An electron in a disc with a magnetic field and a Robin wall: Temple and Lehmann bounds

In effective atomic units, H = ½(−i∇ + A)² acts in the 2D continuum region r < 1.5, with ∂ψ/∂r = −0.25ψ at r = 1.5. The vector potential A_φ = ½r describes a uniform field B = 1. States go as e^(imφ). Enclose E, the second level with m = 0. Levels are counted within that sector.

Bounds, including intermediate ones, are rounded outwards (lower ones down, upper ones up). Gaps and percentages come from the printed numbers.

If E < ρ ≤ E₃, the third level, then (H − E)(H − ρ) ≥ 0. That gives Temple's E ≥ ⟨H⟩ − variance/(ρ − ⟨H⟩) whenever ⟨H⟩ < ρ. Here ½(m/r + A_φ)² = 0.125r². Since 0.125r² ≥ 0, and the third level without it is at least 11.1, E₃ ≥ 11.10. Take ρ = 11.1.

Put r = 1.5x and write the radial function as f(x). On 0 < x < 1,
  Hf = [−64x f″ − 64f′ + 81x³ f]/(288x).
The measure is x dx, and f needs f′(1) = −(3/8)f(1). The first three basis functions are
  f₁ = 19 − 3x²,  Hf₁ = 8/3 + (171/32)x² − (27/32)x⁴
  f₂ = 35x² − 19x⁴,  Hf₂ = −280/9 + (608/9)x² + (315/32)x⁴ − (171/32)x⁶
  f₃ = 51x⁴ − 35x⁶,  Hf₃ = −(544/3)x² + 280x⁴ + (459/32)x⁶ − (315/32)x⁸
i, j | ⟨fᵢ, fⱼ⟩ | ⟨fᵢ, Hfⱼ⟩ | ⟨Hfᵢ, Hfⱼ⟩
1, 1 | 307/2 | 33553/768 | 2512987/184320
1, 2 | 2297/24 | 180179/5760 | 9314939/368640
2, 2 | 4441/60 | 511813/6912 | ≈230.203643
1, 3 | 279/4 | 31387/1280 | 2728781/92160
2, 3 | 7097/120 | 44945/576 | ≈324.981205
3, 3 | 501/10 | 51597/512 | 5282121287/7741440

The 2×2 secular equation ε² − 3.912016ε + 1.025004 ≈ 0 has roots 0.28241 and 3.6297 (rounded up), so E ≤ 3.6297. Lehmann's vector, which maximizes the Temple bound, is near
  f = 5f₁ − 8f₂ = 95 − 295x² + 152x⁴,
  Hf = 2360/9 − (147953/288)x² − (2655/32)x⁴ + (171/4)x⁶,
with ⟨H⟩ ≈ 3.626 and variance 1.069. Subtracting 1.069/7.474 ≈ 0.143 gives E ≥ 3.483.
The 3×3 secular equation ε³ − 16.4045ε² + 48.9980ε − 12.5512 ≈ 0 has roots 0.28240, 3.5295 and 12.593 (rounded up), so E ≤ 3.5295. Lehmann's vector is near
  f = 29f₁ − 55f₂ + 11f₃ = 551 − 2012x² + 1606x⁴ − 385x⁶,
  Hf = 16096/9 − (1599913/288)x² + (20113/8)x⁴ + (7227/16)x⁶ − (3465/32)x⁸,
with ⟨H⟩ ≈ 3.53639 and variance 0.06441. Subtracting 0.06441/7.564 ≈ 0.00852 gives E ≥ 3.52787.

More polynomials close the gap, which is given relative to Δ = E₃ − E ≈ 7.67:
functions | Ritz upper | Temple with Ritz's vector | Lehmann lower | gap/Δ | seconds
2 | 3.63 | 3.48 | 3.48 | 0.020 | 0.002
3 | 3.5295 | 3.5248 | 3.5280 | 2.0e-4 | 0.003
4 | 3.528283 | 3.528238 | 3.528271 | 1.6e-6 | 0.005
5 | 3.528277093 | 3.528276915 | 3.528276997 | 1.3e-8 | 0.006

The lower bound that each floor gives, with three functions (the last is min Hψ/ψ for a polynomial with two nodes):
floor | ρ | Lehmann
potential's minimum | 11.1 | 3.52805
local energy | 11.19 | 3.52812
At ρ = 11.1, raising the lower bound from 3.5280 to 3.528276997 closes 18% of the 3-function gap.

Local-energy bounds on the lowest level at five values of m:
m | lower | upper
1 | 1.6408 | 1.6409
0 | 0.2823 | 0.2824
−1 | 0.6408 | 0.6409
−2 | 1.5347 | 1.5348
−3 | 2.9444 | 2.9445
So E lies above the lowest levels of m = 1, 0, −1, −2 and −3.